Local energies for the quantum dimer model on an open ladder of five rungs

The bonds ⟨ij⟩ are 1–2, 1–3, 2–4, 3–4, 3–5, 4–6, 5–6, 5–7, 6–8, 7–8, 7–9, 8–10, 9–10. The states are the coverings of all sites by disjoint bonds. Each way of re-pairing two dimers has amplitude −t, and adds v to the energy of the covering that allows it. Enclose the lowest eigenvalue E₀ for
  (a) t = 1; v = −3
  (b) t = 1; v = −2
  (c) t = 1; v = −4

Bounds are rounded outwards (lower ones down, upper ones up). Percentages come from the rounded numbers as printed.

(a) No off-diagonal element is positive, so by Perron–Frobenius some ground state is nonnegative and has every symmetry. Up to the site permutations (1 9)(2 10)(3 7)(4 8) and (1 10)(2 9)(3 8)(4 7)(5 6), the amplitudes (with their weights) are ψ₁ on [1–2 3–4 5–6 7–8 9–10] (1), ψ₂ on [1–2 3–4 5–6 7–9 8–10] (2), ψ₃ on [1–2 3–4 5–7 6–8 9–10] (2), ψ₄ on [1–2 3–5 4–6 7–9 8–10] (2), ψ₅ on [1–3 2–4 5–6 7–9 8–10] (1). The weight w counts the configurations that share an amplitude. H is symmetric for the squared norm Σ wψ², and ⟨H⟩ = Σ wψ(Hψ)/Σ wψ². On the amplitudes, H acts as
  (Hψ)₁ = −12ψ₁ − 2ψ₂ − 2ψ₃
  (Hψ)₂ = −ψ₁ − 9ψ₂ − ψ₄ − ψ₅
  (Hψ)₃ = −ψ₁ − 6ψ₃ − ψ₄
  (Hψ)₄ = −ψ₂ − ψ₃ − 6ψ₄
  (Hψ)₅ = −2ψ₂ − 6ψ₅
The row sums are −16, −12, −8, −8, −8, so E₀ ≥ −16 (Gershgorin).

For any positive ψ, the lowest level is a weighted average of the entry-by-entry ratios Hψ/ψ, as the overlap of ψ with that nonnegative ground state shows. So the least ratio is a lower bound (Barta), while ⟨H⟩ is an upper bound. ψ = (6, 2, 1, 1, 1) gives Hψ = (−78, −26, −13, −9, −10), with ratios −13, −13, −13, −9, −10. The least gives E₀ ≥ −13, and ⟨H⟩ = (−468 − 104 − 26 − 18 − 10)/(36 + 8 + 2 + 2 + 1) = −626/49 ≤ −12.7755.

ψ = (90, 27, 14, 6, 8) gives Hψ = (−1162, −347, −180, −77, −102), with ratios of about −12.91, −12.85, −12.86, −12.83, −12.75. The least gives E₀ ≥ −581/45 ≥ −12.9112, and ⟨H⟩ = (−104580 − 18738 − 5040 − 924 − 816)/(8100 + 1458 + 392 + 72 + 64) ≤ −12.8988.

Hence −12.9112 ≤ E₀ ≤ −12.8988, a gap of 1.4% of the trial energy's depth below the best unsymmetrized configuration (at −12). Numerically (uncertified) E₀ ≈ −12.8990, so the lower bound has 98% of the slack.

(b) Now
  (Hψ)₁ = −8ψ₁ − 2ψ₂ − 2ψ₃
  (Hψ)₂ = −ψ₁ − 6ψ₂ − ψ₄ − ψ₅
  (Hψ)₃ = −ψ₁ − 4ψ₃ − ψ₄
  (Hψ)₄ = −ψ₂ − ψ₃ − 4ψ₄
  (Hψ)₅ = −2ψ₂ − 4ψ₅
The row sums are −12, −9, −6, −6, −6, so E₀ ≥ −12.

ψ = (4, 2, 1, 1, 1) gives Hψ = (−38, −18, −9, −7, −8), with ratios −9.5, −9, −9, −7, −8. The least gives E₀ ≥ −19/2 = −9.5, and ⟨H⟩ = (−152 − 72 − 18 − 14 − 8)/(16 + 8 + 2 + 2 + 1) = −264/29 ≤ −9.1034.

ψ = (17, 7, 4, 3, 3) gives Hψ = (−158, −65, −36, −23, −26), with ratios of about −9.29, −9.29, −9, −7.67, −8.67. The least gives E₀ ≥ −158/17 ≥ −9.2942, and ⟨H⟩ = (−2686 − 910 − 288 − 138 − 78)/(289 + 98 + 32 + 18 + 9) = −2050/223 ≤ −9.1928.

ψ = (88, 35, 19, 11, 14) gives Hψ = (−812, −323, −175, −98, −126), with ratios of about −9.23, −9.23, −9.21, −8.91, −9. The least gives E₀ ≥ −323/35 ≥ −9.2286, and ⟨H⟩ = (−71456 − 22610 − 6650 − 2156 − 1764)/(7744 + 2450 + 722 + 242 + 196) = −7474/811 ≤ −9.2157.

Hence −9.2286 ≤ E₀ ≤ −9.2157, a gap of 1.1% of the trial energy's depth below the best unsymmetrized configuration (at −8). Numerically E₀ ≈ −9.2164, so the lower bound has 95% of the slack.

(c) Now
  (Hψ)₁ = −16ψ₁ − 2ψ₂ − 2ψ₃
  (Hψ)₂ = −ψ₁ − 12ψ₂ − ψ₄ − ψ₅
  (Hψ)₃ = −ψ₁ − 8ψ₃ − ψ₄
  (Hψ)₄ = −ψ₂ − ψ₃ − 8ψ₄
  (Hψ)₅ = −2ψ₂ − 8ψ₅
The row sums are −20, −15, −10, −10, −10, so E₀ ≥ −20.

ψ = (6, 2, 1, 1, 1) gives Hψ = (−102, −32, −15, −11, −12), with ratios −17, −16, −15, −11, −12. The least gives E₀ ≥ −17, and ⟨H⟩ = (−612 − 128 − 30 − 22 − 12)/(36 + 8 + 2 + 2 + 1) = −804/49 ≤ −16.4081.

ψ = (16, 4, 2, 1, 1) gives Hψ = (−268, −66, −33, −14, −16), with ratios −16.75, −16.5, −16.5, −14, −16. The least gives E₀ ≥ −67/4 = −16.75, and ⟨H⟩ = (−4288 − 528 − 132 − 28 − 16)/(256 + 32 + 8 + 2 + 1) = −384/23 ≤ −16.6956.

ψ = (73, 17, 9, 3, 4) gives Hψ = (−1220, −284, −148, −50, −66), with ratios of about −16.71, −16.71, −16.44, −16.67, −16.5. The least gives E₀ ≥ −1220/73 ≥ −16.7124, and ⟨H⟩ = (−89060 − 9656 − 2664 − 300 − 264)/(5329 + 578 + 162 + 18 + 16) ≤ −16.7039.

Hence −16.7124 ≤ E₀ ≤ −16.7039, a gap of 1.2% of the trial energy's depth below the best unsymmetrized configuration (at −16). Numerically E₀ ≈ −16.70414, so the lower bound has 97% of the slack.